Density-matrix bounds for triplet SbO⁻ as its bond stretches, (8e, 6o)

The bond length is set to r = 1.6, 1.9, 2.3, 2.8, 3.2, 3.8 and 4.7 Å. At each point H is the Coulomb Hamiltonian of 8 electrons in the 6 natural orbitals of a ³A₂ CASSCF/def2-SVP (core potential on Sb) solution, with 12 inner orbitals (7 a₁, 1 a₂, 2 b₁, 2 b₂) kept full. This finite model is defined by its integrals in double precision, and its lower bounds say nothing about the continuum.

Orbitals at 1.9 Å (C2v labels; main atomic weights):
1 (b₁), 2 (b₂): π; O 2p 66%, Sb 5p 34%
3 (a₁): σ; O 2p 69%, Sb 5p 27%
4 (b₁), 5 (b₂): π*; Sb 5p 66%, O 2p 33%
6 (a₁): σ*; Sb 5p 57%, O 2p 21%

E(r) is H's lowest triplet eigenvalue, in millihartree (mEh) from −313.994 hartree. The correlation energy will mean its depth below Φ, the high-spin determinant of these orbitals with most weight in that state. How do the lower bounds hold up along this path, and what do they prove about its shape?

Energy bounds are rounded outwards (lower ones down, upper ones up). The gaps and percentages that follow come from the printed numbers.

⟨H⟩ is linear in the one- and two-electron density matrices (the moments), so its minimum under conditions that every state obeys is a lower bound, here certified in interval arithmetic. The minimizing moments are called the optimum. With annihilators a, occupations n = a†a and their total N, ⟨B†B⟩ ≥ 0 for any linear combination B of monomials aa (D), a†a† (Q) or a†a (G). For aaa (T1) or a†aa (T2), the three-electron terms cancel in ⟨B†B + BB†⟩ ≥ 0. With S_z = S = 1, the sum rules are ⟨X(N↑ − 5)⟩ = ⟨X(N↓ − 3)⟩ = ⟨XS₊⟩ = 0 for X = 1 or a†a.

Full CI gives the trial state Ψ (³A₂), which is numerically exact, so the gaps below are the lower bounds' own slack.
r | natural occupations | weight of Φ | correlation energy | E ≤
1.6 Å | 1.98 1.98 1.97 1.02 1.02 0.03 | 0.97 | 45.1 | 17.179
1.9 Å | 1.95 1.95 1.95 1.05 1.05 0.06 | 0.92 | 75.8 | −76.236
2.3 Å | 1.90 1.88 1.88 1.12 1.12 0.10 | 0.84 | 121 | −51.333
2.8 Å | 1.78 1.76 1.76 1.24 1.24 0.23 | 0.68 | 178 | −1.39
3.2 Å | 1.78 1.78 1.51 1.22 1.21 0.50 | 0.53 | 124 | 19.88
3.8 Å | 2.00 2.00 1.18 1.00 1.00 0.82 | 0.38 | 176 | 26.5
4.7 Å | 2.00 2.00 1.05 1.00 1.00 0.95 | 0.28 | 235 | 28.1
At 3.2 Å, 3.8 Å and 4.7 Å, Φ is a poor reference. It may lie well above the Hartree–Fock determinant, which would make the relative gaps there look smaller.

Lower bounds, with each gap as a share of the correlation energy:
r | DQ | DQG | DQG+T1 | DQG+T1+T2
1.6 Å | −98.8 (257%) | 16.315 (1.9%) | 16.536 (1.4%) | 17.104 (0.17%)
1.9 Å | −288 (279%) | −79.13 (3.8%) | −78.59 (3.1%) | −76.688 (0.60%)
2.3 Å | −409 (296%) | −59.01 (6.3%) | −57.64 (5.2%) | −53.287 (1.6%)
2.8 Å | −509 (285%) | −14.62 (7.4%) | −11.96 (5.9%) | −6.12 (2.7%)
3.2 Å | −587 (489%) | 2.55 (14%) | 5.13 (12%) | 8.42 (9.2%)
3.8 Å | −655 (387%) | 4.5 (13%) | 5.7 (12%) | 6.2 (12%)
4.7 Å | −708 (313%) | 1.1 (11%) | 1.8 (11%) | 2.0 (11%)
mean seconds | 0.04 | 0.08 | 0.1 | 0.7

Next is the DQG optimum, uncertified. An eigenvalue is the least value of a condition's mean square over B with coefficients of norm 1 (– if above −10⁻⁵). At 2.8 Å, 3.2 Å, 3.8 Å and 4.7 Å another triplet is so close that the optimum may resemble a mixture of states.
r | DQG gap | largest difference from Ψ's occupations | T1 eigenvalue | T2 eigenvalue | gap closed by T1
1.6 Å | 0.864 | 0.0016 | −0.00066 | −0.0013 | 26%
1.9 Å | 2.894 | 0.0072 | −0.0023 | −0.0057 | 19%
2.3 Å | 7.677 | 0.026 | −0.0087 | −0.020 | 18%
2.8 Å | 13.23 | 0.056 | −0.027 | −0.042 | 20%
3.2 Å | 17.33 | 0.17 | −0.044 | −0.057 | 15%
3.8 Å | 22.0 | 0.43 | −0.054 | −0.061 | 5.5%
4.7 Å | 27.0 | 0.42 | −0.059 | −0.060 | 2.6%

At 1.9 Å, Ψ has the leading weights |222110⟩ 0.922, |112220⟩ 0.034, |121211⟩ 0.014 (digits are occupations of that point's natural orbitals, in order). The DQG optimum violates T1, for example on orbitals 1 [π], 3 [σ], 4 [π*] and 6 [σ*]. Take B₁ = a₆↓a₆↑a₄↓ and B₂ = a₆↓a₃↓a₁↑ (braces are anticommutators).
rounded mean of | Ψ | DQG
{B₁†, B₁} = n₄↓n₆↑n₆↓ + (1−n₄↓)(1−n₆↑)(1−n₆↓) = 1 − n₄↓ − n₆↑ − n₆↓ + n₄↓n₆↑ + n₄↓n₆↓ + n₆↑n₆↓ | 0.9238 | 0.9157
{B₂†, B₂} = n₁↑n₃↓n₆↓ + (1−n₁↑)(1−n₃↓)(1−n₆↓) | 0.0007 | 0.0000
{B₁†, B₂} = [n₆↓ + (1−n₆↓)]a†₄↓a†₆↑a₃↓a₁↑ = a†₄↓a†₆↑a₃↓a₁↑ | 0.0175 | 0.0200
In the last column B₂ has a mean square of about zero, which by Cauchy–Schwarz leaves no room for such a cross term. For B = B₁ − 29B₂, ⟨B†B + BB†⟩ = 0.9157 + 841×0.0000 − 58×0.0200 = −0.2443, against 0.4975 in Ψ. Alone, this 2×2 block gives E ≥ −79.09, closing 1.4% of the gap.

That optimum also violates T2, for example on orbitals 1, 2 [π], 3 [σ], 5 [π*] and 6 [σ*]. Take B₁ = a†₃↑a₂↓a₁↓ and B₂ = a†₆↑a₅↓a₁↓.
rounded mean of | Ψ | DQG
{B₁†, B₁} = n₁↓n₂↓(1−n₃↑) + (1−n₁↓)(1−n₂↓)n₃↑ = n₃↑ + n₁↓n₂↓ − n₁↓n₃↑ − n₂↓n₃↑ | 0.0447 | 0.0524
{B₂†, B₂} = n₁↓n₅↓(1−n₆↑) + (1−n₁↓)(1−n₅↓)n₆↑ | 0.0146 | 0.0142
{B₁†, B₂} = [n₁↓ + (1−n₁↓)]a†₂↓a†₆↑a₅↓a₃↑ = a†₂↓a†₆↑a₅↓a₃↑ | −0.0246 | −0.0278
In the last column the cross term's size exceeds the Cauchy–Schwarz limit √(0.0524×0.0142) = 0.0273. For B = B₁ + 2B₂, ⟨B†B + BB†⟩ = 0.0524 + 4×0.0142 − 4×0.0278 = −0.0020, against 0.0047 in Ψ. Alone, this 2×2 block gains next to nothing.

At 4.7 Å, where the DQG gap is largest in mEh, Ψ has the leading weights |221111⟩ 0.493, |222110⟩ 0.278, |220112⟩ 0.229. The DQG optimum violates T1, for example on orbitals 2, 4 [Sb 5pπ]. For B = a₄↓a₄↑a₂↓, {B†, B} = n₂↓n₄↑n₄↓ + (1−n₂↓)(1−n₄↑)(1−n₄↓) = 1 − n₂↓ − n₄↑ − n₄↓ + n₂↓n₄↑ + n₂↓n₄↓ + n₄↑n₄↓ has the rounded mean 0.000 in Ψ, but −0.051 in that optimum. Alone, this inequality gains next to nothing.

That optimum also violates T2, for example on orbitals 2 [Sb 5pπ], 3 [σ], 4 [Sb 5pπ] and 6 [σ*]. Take B₁ = a†₃↑a₄↑a₂↓ and B₂ = a†₆↓a₄↓a₂↓.
rounded mean of | Ψ | DQG
{B₁†, B₁} = n₂↓(1−n₃↑)n₄↑ + (1−n₂↓)n₃↑(1−n₄↑) = n₃↑ − n₂↓n₃↑ + n₂↓n₄↑ − n₃↑n₄↑ | 0.229 | 0.182
{B₂†, B₂} = n₂↓n₄↓(1−n₆↓) + (1−n₂↓)(1−n₄↓)n₆↓ | 0.245 | 0.146
{B₁†, B₂} = [n₂↓ + (1−n₂↓)]a†₄↑a†₆↓a₄↓a₃↑ = a†₄↑a†₆↓a₄↓a₃↑ | 0.237 | 0.179
For B = B₁ − B₂, the last column gives ⟨B†B + BB†⟩ = 0.182 + 0.146 − 2×0.179 = −0.030, against 0.000 in Ψ. Alone, this 2×2 block gains next to nothing.

One point's lower bound and another's upper bound enclose E(4.7 Å) − E(1.9 Å), which the trial energies put at 104.336.
conditions | at least | at most | width over that
DQG | 1.1 − (−76.236) = 77.336 | 28.1 − (−79.13) = 107.23 | 29%
DQG+T1 | 1.8 − (−76.236) = 78.036 | 28.1 − (−78.59) = 106.69 | 27%
DQG+T1+T2 | 2.0 − (−76.236) = 78.236 | 28.1 − (−76.688) = 104.788 | 25%
DQG proves that 1.9 Å is the lowest of these points in this orbital space, whereas DQ cannot rule out 1.6 Å, 2.3 Å, 2.8 Å, 3.2 Å, 3.8 Å or 4.7 Å.